Forces and potentials from energy bounds for ¹A₁, ³B₂ and ¹B₂ in He₃⁴⁺ (isosceles triangle with apex angle 120°, R = 1.25 bohr)

Two electrons move in the continuum around fixed nuclei: He(1) and He(3) are each a distance R from He(2), at an angle of 120°, where R = 1.25. In atomic units Ĥ = h₁ + h₂ + 1/r₁₂, with h = −∇²/2 − 2/r_He(1) − 2/r_He(2) − 2/r_He(3). Energies omit the nuclear repulsion, 2·4/1.25 + 4/2.165 ≈ 8.248. The point group is C2v, with He(1) at (0, 1.08, −0.21), He(2) at (0, 0, 0.42) and He(3) at (0, −1.08, −0.21). In each of the sectors ¹A₁ (totally symmetric), ³B₂ (transforming like y) and ¹B₂, the levels are E₀ ≤ E₁ ≤ …, with each multiplet counted once. What does an enclosure of E₀ prove about the exact state?

Bounds are rounded outwards (lower ones and ρ down, upper ones up), and the factor 2λ + 2c − s is rounded up. Relative widths come from the printed numbers.

Certified lower bounds on the levels of h include −5.435 (1a₁), −4.354 (1b₂), −3.636 (2a₁) and −2.035 (2b₂). Their sums bound the levels of Ĥ, as the repulsion is positive. Bazley's projection, 1/r₁₂ ≥ (Q r₁₂ Q)⁻¹ with Q spanned by the pairs of 40 orbitals, restores part of it:

sector | some low configurations without repulsion | Bazley's E₀ ≥ | Bazley's E₁ ≥
¹A₁ | (1a₁)² −10.870, 1a₁ 2a₁ −9.071, (1b₂)² −8.708 | −9.861 | −8.198
³B₂ | 1a₁ 1b₂ −9.789, 1b₂ 2a₁ −7.990, 1a₁ 2b₂ −7.470 | −9.153 | −7.406
¹B₂ | 1a₁ 1b₂ −9.789, 1b₂ 2a₁ −7.990, 1a₁ 2b₂ −7.470 | −8.822 | −7.096

A normalized ψ of K correlated Gaussians has λ = ⟨Ĥ⟩ and r = (Ĥ − λ)ψ. Even with half its kinetic energy, h is certified to stay above −7.7. So with T the electrons' kinetic energy and any s > 0, Ĥ + c ≥ (T + s)/2 for c = 15.4 + s/2. Given ρ ≤ E₁ and μ ≥ ⟨r|(Ĥ + c)⁻¹|r⟩, the weighted Temple inequality bounds λ − E₀ by ε = μ(ρ + c)/(ρ − λ). Where Bazley's bound on E₀ is closer, ε is the distance to that. The part χ of ψ orthogonal to the exact state lies above ρ and has ⟨χ|Ĥ − E₀|χ⟩ ≤ ε, so ‖χ‖² ≤ b = ε/(ρ − λ) and ⟨χ|T|χ⟩ ≤ τ = 2ε + (2λ + 2c − s)b. By hydrogen's inequality ⟨χ|1/r|χ⟩ ≤ ‖χ‖‖∇χ‖, its 1/r₁₂ is at most √(bτ), and its Σ1/r over both electrons twice that. For an operator A ≥ 0, √⟨A⟩ obeys the triangle inequality, so the exact mean lies between the two values (√⟨ψ|A|ψ⟩ ± √⟨χ|A|χ⟩)², once the larger is divided by 1 − b. Each step is rounded outwards, with μ covering the rounding of λ, and each ± has one more unit in its last digit for the rounding of the root before it.

¹A₁ has ρ = −8.198, s = 2 and c = 16.4. Some smaller bases give:

K | λ | μ | ε | b | τ | √(T in ψ) ± √τ | exact T
32 | −9.8158 | 0.00278 | 0.0141 | 0.00872 | 0.126 | 1.949 ± 0.356 | [2.5, 5.4]
64 | −9.81682 | 0.000280 | 0.00142 | 0.000878 | 0.0127 | 1.949 ± 0.114 | [3.36, 4.26]
128 | −9.816912 | 3.13×10⁻⁵ | 0.000159 | 9.83×10⁻⁵ | 0.00142 | 1.9492 ± 0.0378 | [3.65, 3.95]

At K = 256 (73 s), λ = −9.8169212 and μ = 4.11×10⁻⁶. Rounding up, ε = 0.0000209, b = 0.0000209/1.6189212 = 1.30×10⁻⁵, τ = 2·0.0000209 + 11.17·1.30×10⁻⁵ = 0.000188 and √(bτ) = 4.95×10⁻⁵.

A | mean in ψ | its root ± √(bound in χ) | exact mean | relative width
T | 3.79922 | 1.9492 ± 0.0139 | [3.74, 3.86] | 3.2%
1/r₁₂ | 0.940493 | 0.96979 ± 0.00705 | [0.926, 0.955] | 3.1%
Σ1/r_He(1) | 2.068825 | 1.43834 ± 0.00996 | [2.040, 2.098] | 2.8%
Σ1/r_He(2) | 3.140666 | 1.77219 ± 0.00996 | [3.105, 3.177] | 2.3%

³B₂ has ρ = −7.406, s = 5 and c = 17.9. Some smaller bases give:

K | λ | μ | ε | b | τ | √(T in ψ) ± √τ | exact T
32 | −9.13789 | 0.00149 | 0.00903 | 0.00522 | 0.0835 | 2.157 ± 0.290 | [3.4, 6.1]
64 | −9.138477 | 0.000143 | 0.000867 | 0.000501 | 0.00802 | 2.1575 ± 0.0897 | [4.27, 5.06]
128 | −9.1385284 | 1.44×10⁻⁵ | 0.0000873 | 5.04×10⁻⁵ | 0.000807 | 2.1575 ± 0.0286 | [4.53, 4.78]

At K = 256 (81 s), λ = −9.1385331 and μ = 2.33×10⁻⁶. Rounding up, ε = 0.0000142, b = 0.0000142/1.7325331 = 8.20×10⁻⁶, τ = 2·0.0000142 + 12.53·8.20×10⁻⁶ = 0.000132 and √(bτ) = 3.29×10⁻⁵.

A | mean in ψ | its root ± √(bound in χ) | exact mean | relative width
T | 4.65474 | 2.1575 ± 0.0116 | [4.60, 4.71] | 2.4%
1/r₁₂ | 0.621454 | 0.78832 ± 0.00575 | [0.612, 0.631] | 3.1%
Σ1/r_He(1) | 2.369033 | 1.53917 ± 0.00813 | [2.344, 2.395] | 2.2%
Σ1/r_He(2) | 2.469297 | 1.57140 ± 0.00813 | [2.443, 2.495] | 2.1%

¹B₂ has ρ = −7.096, s = 5 and c = 17.9. Some smaller bases give:

K | λ | μ | ε | b | τ | √(T in ψ) ± √τ | exact T
32 | −8.7739 | 0.00238 | 0.0154 | 0.00918 | 0.153 | 2.160 ± 0.393 | [3.1, 6.6]
64 | −8.77489 | 0.000236 | 0.00152 | 0.000906 | 0.0151 | 2.160 ± 0.124 | [4.1, 5.3]
128 | −8.774988 | 2.61×10⁻⁵ | 0.000168 | 0.000101 | 0.00168 | 2.1598 ± 0.0411 | [4.48, 4.85]

At K = 256 (80 s), λ = −8.7749976 and μ = 3.33×10⁻⁶. Rounding up, ε = 0.0000215, b = 0.0000215/1.6789976 = 1.29×10⁻⁵, τ = 2·0.0000215 + 13.26·1.29×10⁻⁵ = 0.000215 and √(bτ) = 5.27×10⁻⁵.

A | mean in ψ | its root ± √(bound in χ) | exact mean | relative width
T | 4.66483 | 2.1598 ± 0.0148 | [4.60, 4.73] | 2.8%
1/r₁₂ | 0.916872 | 0.95753 ± 0.00727 | [0.902, 0.931] | 3.2%
Σ1/r_He(1) | 2.21605 | 1.4886 ± 0.0104 | [2.185, 2.248] | 2.8%
Σ1/r_He(2) | 2.74624 | 1.6572 ± 0.0104 | [2.711, 2.781] | 2.5%

The total energy E is E₀ ∈ [λ − ε, λ] plus the centres' own [8.2475, 8.2476]. The virial theorem gives the force on a uniform stretch, −R dE/dR = E + ⟨T⟩:

state | E | E + ⟨T⟩ | dE/dR | the frame tends to
¹A₁ | [−1.5695, −1.5693] | [2.1705, 2.2907] | [−1.833, −1.736] | expand
³B₂ | [−0.8911, −0.8909] | [3.7089, 3.8191] | [−3.056, −2.967] | expand
¹B₂ | [−0.5276, −0.5273] | [4.0724, 4.2027] | [−3.37, −3.25] | expand

The exact means are ordered (with overlapping ones in braces) as follows.
T: ¹A₁ < {³B₂, ¹B₂}
1/r₁₂: ³B₂ < {¹B₂, ¹A₁}
Σ1/r_He(1): ¹A₁ < ¹B₂ < ³B₂
Σ1/r_He(2): ³B₂ < ¹B₂ < ¹A₁